Delsarte–Yudin bounds for 63 particles on the sphere S³ with the long-range repulsion −√r

N = 63 classical particles lie on the unit sphere in ℝ⁴, and r is the chord between two. The energy E sums −√r over all 1953 pairs, and E₀ is its minimum.

Bounds are rounded outwards (lower ones down, upper ones up). Gaps come from the printed bounds.

With t = x·y = 1 − r²/2, a pair has f(t) = −(2 − 2t)^(1/4). The zonal polynomials of S³ are P₁ = t, P₂ = (4t² − 1)/3, P₃ = 2t³ − t, P₄ = (16t⁴ − 12t² + 1)/5, P₅ = (16t⁵ − 16t³ + 3t)/3, P₆ = (64t⁶ − 80t⁴ + 24t² − 1)/7, … By the addition theorem, each structure factor S_k = 1 + (2/63) Σ_pairs P_k(t) is a sum of squares. For h = Σ c_k P_k,
E = 1984.5 c₀ − 31.5 h(1) + Σ_pairs (f − h) + 31.5 Σ_(k≥1) c_k S_k,
so E₀ ≥ 1984.5 c₀ − 31.5 h(1) if h ≤ f and c₁, c₂, … ≥ 0.

Where should h touch f? The uniform moments are ⟨t^j⟩ = 0, 1/4, 0, 1/8, 0, 5/64, 0, 7/128, 0, … If S₁ to S_m vanished, a particle's 62 partners would have Σ t^j = 63⟨t^j⟩ − 1 = −1, 59/4, −1, 55/8, −1, 251/64, −1, 313/128, −1, … up to j = m. Rule m, the Gauss or Radau quadrature for these sums, puts w partners at each root t of a polynomial. As f's derivatives are nonnegative, its Hermite interpolant there is an h ≤ f. Each has c_k ≥ 0, and proves E₀ ≥ 31.5 Σ w f. The last column is the rule's own 1 + Σ w P_(m+1)(t), which no real configuration can make negative. All entries are calculated from the unrounded t and w.
m | polynomial | t (w) | f(t) | lower bound | S_(m+1)
1 | 62t + 1 | −0.016 (62) | −1.194 | −2331.9 | −20
2 | (t + 1)(244t − 55) | −1 (12.22), 0.225 (49.78) | −1.414, −1.116 | −2293.8 | −21
3 | 232t² + 12t − 55 | −0.513 (30.38), 0.462 (31.62) | −1.319, −1.019 | −2276.84 | −11
4 | (t + 1)(330t² − 86t − 55) | −1 (4.28), −0.298 (33.82), 0.559 (23.91) | −1.414, −1.269, −0.9692 | −2272.54 | −11
5 | 98t³ + 12t² − 45t − 2 | −0.720 (14.75), −0.044 (30.19), 0.642 (17.06) | −1.362, −1.202, −0.9198 | −2270.24 | −6.1
6 | (t + 1)(688t³ − 138t² − 258t + 23) | −1 (1.91), −0.566 (19.29), 0.087 (26.83), 0.680 (13.97) | −1.414, −1.330, −1.162, −0.8945 | −2269.550 | −5.3
7 | 528t⁴ + 160t³ − 336t² − 60t + 23 | −0.829 (7.44), −0.377 (20.25), 0.198 (22.45), 0.705 (11.85) | −1.383, −1.288, −1.125, −0.8768 | −2269.254 | −1.7
8 | (t + 1)(1840t⁴ + 224t³ − 1104t² − 84t + 69) | −1 (0.76), −0.751 (9.41), −0.308 (19.54), 0.228 (20.89), 0.710 (11.39) | −1.414, −1.368, −1.272, −1.115, −0.8730 | −2269.2124 | 2.3
At m = 9, 128t⁵ + 240t⁴ − 32t³ − 144t² − 12t + 9 has a root outside (−1, 1). Rule 8 has S₁₀ = 7.5, S₁₁ = −2.2, S₁₂ = −1.6, S₁₃ = 0.99, S₁₄ = 1.4.

For an explicit h of degree 5, round the nodes to −0.7, −0.7, 0, 0, 0.6, 0.6 (doubled where h is tangent). Calculated unrounded and shown to 5 decimals, f's divided differences are
order 0: −1.35791, −1.35791, −1.18921, −1.18921, −0.94574, −0.94574
order 1: 0.19969, 0.241, 0.2973, 0.40578, 0.59109
order 2: 0.05901, 0.08043, 0.18079, 0.30885
order 3: 0.03061, 0.0772, 0.21344
order 4: 0.03584, 0.1048
order 5: 0.05305
h = −1.35791 + 0.19969(t + 0.7) + 0.05901(t + 0.7)² + 0.03061(t + 0.7)²t + 0.03584(t + 0.7)²t² + 0.05305(t + 0.7)²t²(t − 0.6)
= −1.18921 + 0.2973t + 0.10382t² + 0.06221t³ + 0.07828t⁴ + 0.05305t⁵
= −1.15347 + 0.34499 P₁ + 0.1219 P₂ + 0.05763 P₃ + 0.02446 P₄ + 0.00995 P₅.
Here f − h = (t + 0.7)²t²(t − 0.6)² f⁽⁶⁾(ξ)/720 ≥ 0, h(1) = −0.59454 and E₀ ≥ −2270.4.

Rule 8 violates S₁₁ ≥ 0. Linear programs go further, with h ≤ f proved in interval arithmetic.
degree | k > 8 held at S_k ≈ 0 | nearest shells t (w) with w ≥ 0.01, uncertified | lower bound | next S_k ≤ −0.002 (k ≤ 26) | seconds
11 | 11 | −0.294 (19.01), 0.232 (20.63), 0.71 (11.35) | −2269.2098 | S₁₂ = −3.6 | 0.09
12 | 11, 12 | −0.196 (13.33), 0.247 (19.39), 0.711 (11.22) | −2269.2030 | S₁₃ = −2.5 | 0.05
13 | 11, 12, 13 | −0.057 (9.55), 0.267 (17.21), 0.712 (11.09) | −2269.1976 | S₁₄ = −1.5 | 0.06
14 | 11, 12, 13, 14 | 0.024 (9.7), 0.284 (15.1), 0.713 (11.01) | −2269.1951 | S₁₈ = −0.26 | 0.06
26 | 11, 12, 13, 14, 18, 22, 23 | 0.031 (9.57), 0.285 (14.93), 0.713 (11.01) | −2269.1950 | – | 0.1

The best of 1000 numerical descents has, numerically, 6 kinds of site (18 + 18 + 9 + 9 + 6 + 3), with t from −0.977 to 0.754. Its verified energy gives −2269.1950 ≤ E₀ ≤ −2269.1478. Random positions average −2247.16, so the correlation energy (the amount that the upper bound saves) is 21.99. Relative to the correlation energy, the gap is 285% at degree 1, 112% at 2, 35% at 3, 15% at 4, 5.0% at 5, 1.8% at 6, 0.48% at 7, 0.29% at 8, 0.28% at 11, 0.25% at 12, 0.23% at 13, 0.22% at 14 and 0.21% at 26.

Of the remaining gap of 0.0472, Σ (f − h) supplies 50.1% (all shares are uncertified, and from unrounded values). Here the trial's pairs are assigned to the relaxed optimum's nearest shell in t, for the first 7 of 9:
r | partners, relaxed | partners, trial | share of gap
0.757 | 11.0 | 11.24 | 41.7%
1.196 | 14.9 | 14.38 | 7.4%
1.392 | 9.57 | 9.43 | 0.2%
1.564 | 1.02 | 4.29 | under 0.1%
1.647 | 15.0 | 9.14 | under 0.1%
1.745 | 0.57 | 5.14 | under 0.1%
1.832 | 5.58 | 3.71 | under 0.1%
The S_k supply 49.9%, with 6.7% from those that the next table leaves out. Forbidding P_k at degree 26 adds the last column to the relative gap. A 0 means zero within the solvers' tolerance.
k | c_k | relaxed S_k | trial S_k | share of gap | loss
1 | 0.349 | 0 | 0 | 0% | 1600%
2 | 0.131 | 0 | 1.1×10⁻⁶ | under 0.1% | 237%
6 | 0.00982 | 0 | 0.0040 | 2.6% | 4.4%
7 | 0.00379 | 0 | 0.0044 | 1.1% | 1.3%
8 | 0.000914 | 0 | 0.39 | 24.1% | 0.061%
9 | 0 | 3.7 | 3.9 | 0% | 0
10 | 0 | 3.9 | 2.4 | 0% | 0
11 | 0.000212 | 0 | 0.18 | 2.5% | 0.038%
12 | 0.000294 | 0 | 0.47 | 9.3% | 0.056%
13 | 0.000204 | 0 | 0.27 | 3.6% | 0.034%

No slack term can exceed the gap, so a ground state has every r ≥ 0.32 (by interval bounds on the last f − h; the trial's least is 0.702) and S₁ ≤ 0.0472/(31.5c₁) ≤ 0.0043, or |Σx| ≤ 0.53.